Sobolev-type inequalities for a Coulomb-plus-quadratic potential in two dimensions

(a) A particle in two dimensions has H = −∇² + V with V = r²/4 − 6/r (ħ²/2m = 1). E₀ is its lowest energy with angular momentum ℓ = 1. Bound E₀ from below by integrals over the classically allowed region.
(b) As in (a), with ℓ = 2.
(c) As in (a), with ℓ = 3.

Bounds are rounded outwards (lower ones down, upper ones up), and integrals are rounded up. Gaps and percentages come from the rounded numbers as printed.

(a) Writing ψ = re^(iθ)f(r) makes f a radial function in 4 dimensions, with ∇²f = f″ + 3f′/r and weight r³.

On the line, a well −v binds with energy at most κ², where κ^(2p − 1) = Cₚ∫vᵖ, C₁ = 1/2, C₂ = 3/16 and C₃ = 5/36 (Keller's sharp form of Sobolev's inequality). In the variable ln r, H ≥ μ says that the well r²(μ − V) binds with κ ≤ 1. V increases, so for μ = V(R) it is enough that Cₚ∫r^(2p − 1)(μ − V)ᵖ dr over (0, R) is at most 1.

With r = Rs, μ − V = a(1 − s²) + b(1/s − 1), where a = R²/4 and b = 6/R. Let Iₚ = ∫r^(2p − 1)(μ − V)ᵖ over (0, R).

I₁ = R²(a/4 + b/2) = R⁴/16 + 3R. At R = 0.65, with each term rounded up, that is at most 0.012 + 1.95 = 1.962, within the allowed 2, so E₀ ≥ (1/4)·0.65² − 6/0.65 > −9.126.

I₂ = R⁴(a²/24 + ab/10 + b²/12) = R⁸/384 + 3R⁵/20 + 3R². At R = 1.25, with each term rounded up, that is at most 0.016 + 0.458 + 4.688 = 5.162, within the allowed 16/3, so E₀ ≥ (1/4)·1.25² − 6/1.25 = −1411/320 > −4.410.

I₃ = R⁶(a³/120 + 11a²b/420 + 9ab²/280 + b³/60) = R¹²/7680 + 11R⁹/1120 + 81R⁶/280 + 18R³/5. At R = 1.2, with each term rounded up, that is at most 0.002 + 0.051 + 0.864 + 6.221 = 7.138, within the allowed 36/5, so E₀ ≥ (1/4)·1.2² − 6/1.2 = −116/25 = −4.64.

Upper bound. The mean energy of any trial state is at least E₀. The state f = e^(−ar) has ⟨rⁿ⁺¹⟩/⟨rⁿ⟩ = (n + 4)/(2a), and kinetic energy a². So ⟨H⟩ = a² + 5/(4a²) − 4a, which has a minimum near a = 2.13, and a = 11/5 gives E₀ ≤ 121/25 + 125/484 − 44/5 < −3.701.

So −4.410 ≤ E₀ ≤ −3.701, a gap of 16% of the kinetic energy (4.51). Numerically (uncertified) E₀ ≈ −3.7156. On the same scale the lower bounds −9.126, −4.410 and −4.640 miss it by 120%, 15% and 20%, and the upper by 0.32%.

(b) Writing ψ = r²e^(2iθ)f(r) makes f a radial function in 6 dimensions, with ∇²f = f″ + 5f′/r and weight r⁵.

In the variable ln r, H ≥ μ says that the well r²(μ − V) binds with κ ≤ 2. V increases, so for μ = V(R) it is enough that Cₚ∫r^(2p − 1)(μ − V)ᵖ dr over (0, R) is at most 2^(2p − 1).

With r = Rs, μ − V = a(1 − s²) + b(1/s − 1), where a = R²/4 and b = 6/R.

I₁ = R²(a/4 + b/2) = R⁴/16 + 3R. At R = 1.2, with each term rounded up, that is at most 0.13 + 3.6 = 3.73, within the allowed 4, so E₀ ≥ (1/4)·1.2² − 6/1.2 = −116/25 = −4.64.

I₂ = R⁴(a²/24 + ab/10 + b²/12) = R⁸/384 + 3R⁵/20 + 3R². At R = 2.58, with each term rounded up, that is at most 5.12 + 17.15 + 19.97 = 42.24, within the allowed 128/3, so E₀ ≥ (1/4)·2.58² − 6/2.58 > −0.662.

I₃ = R⁶(a³/120 + 11a²b/420 + 9ab²/280 + b³/60) = R¹²/7680 + 11R⁹/1120 + 81R⁶/280 + 18R³/5. At R = 2.62, with each term rounded up, that is at most 13.7 + 57.2 + 93.6 + 64.8 = 229.3, within the allowed 1152/5, so E₀ ≥ (1/4)·2.62² − 6/2.62 > −0.574.

Upper bound. The state f = e^(−ar) has ⟨rⁿ⁺¹⟩/⟨rⁿ⟩ = (n + 6)/(2a), and kinetic energy a². So ⟨H⟩ = a² + 21/(8a²) − 12a/5, which has a minimum near a = 1.72, and a = 5/3 gives E₀ ≤ 25/9 + 189/200 − 4 = −499/1800 < −0.277.

A more flexible state does better. Take f = (1 + 7r/2)φ with φ = e^(−9r/4), so that f′/φ = 5/4 − 63r/8. Averaging over the normalized φ², ⟨rⁿ⁺¹⟩/⟨rⁿ⟩ = 2(n + 6)/9, so ⟨1/r⟩ = 9/10, ⟨r⟩ = 4/3, ⟨r²⟩ = 56/27, ⟨r³⟩ = 896/243 and ⟨r⁴⟩ = 1792/243. Then
  norm = ⟨49r²/4 + 7r + 1⟩ = 686/27 + 28/3 + 1 = 965/27
  kinetic = ⟨3969r²/64 − 315r/16 + 25/16⟩ = 1029/8 − 105/4 + 25/16 = 1663/16
  potential = ⟨49r⁴/16 + 7r³/4 + r²/4 − 147r/2 − 42 − 6/r⟩ = 5488/243 + 1568/243 + 14/27 − 98 − 42 − 27/5 = −5213/45
and E₀ ≤ (1663/16 − 5213/45)/(965/27) < −0.333.

So −0.574 ≤ E₀ ≤ −0.333, a gap of 8.5% of the kinetic energy (2.84). Numerically (uncertified) E₀ ≈ −0.3446. On the same scale the lower bounds −4.640, −0.662 and −0.574 miss it by 151%, 11% and 8.1%, and the upper bounds −0.277 and −0.333 by 2.4% and 0.41%.

(c) Writing ψ = r³e^(3iθ)f(r) makes f a radial function in 8 dimensions, with ∇²f = f″ + 7f′/r and weight r⁷.

In the variable ln r, H ≥ μ says that the well r²(μ − V) binds with κ ≤ 3. V increases, so for μ = V(R) it is enough that Cₚ∫r^(2p − 1)(μ − V)ᵖ dr over (0, R) is at most 3^(2p − 1).

With r = Rs, μ − V = a(1 − s²) + b(1/s − 1), where a = R²/4 and b = 6/R.

I₁ = R²(a/4 + b/2) = R⁴/16 + 3R. At R = 1.7, with each term rounded up, that is at most 0.523 + 5.1 = 5.623, within the allowed 6, so E₀ ≥ (1/4)·1.7² − 6/1.7 = −19087/6800 > −2.807.

I₂ = R⁴(a²/24 + ab/10 + b²/12) = R⁸/384 + 3R⁵/20 + 3R². At R = 3.37, with each term rounded up, that is at most 43.4 + 65.2 + 34.1 = 142.7, within the allowed 144, so E₀ ≥ (1/4)·3.37² − 6/3.37 > 1.058.

I₃ = R⁶(a³/120 + 11a²b/420 + 9ab²/280 + b³/60) = R¹²/7680 + 11R⁹/1120 + 81R⁶/280 + 18R³/5. At R = 3.46, with each term rounded up, that is at most 384 + 699 + 497 + 150 = 1730, within the allowed 8748/5, so E₀ ≥ (1/4)·3.46² − 6/3.46 > 1.258.

Upper bound. The state f = e^(−a²r²/2) has ⟨rⁿ⁺²⟩/⟨rⁿ⟩ = (n + 8)/(2a²) and ⟨r⟩ = 35√π/(32a), and kinetic energy 4a². So ⟨H⟩ = 4a² + 1/a² − 15√π·a/8, which has a minimum near a = 0.839, and a = 4/5 gives E₀ ≤ 64/25 + 25/16 − 3√π/2 = 1649/400 − 3√π/2 < 1.464.

So 1.258 ≤ E₀ ≤ 1.464, a gap of 7.2% of the kinetic energy (2.85). Numerically (uncertified) E₀ ≈ 1.4154. On the same scale the lower bounds −2.807, 1.058 and 1.258 miss it by 148%, 13% and 5.5%, and the upper by 1.7%.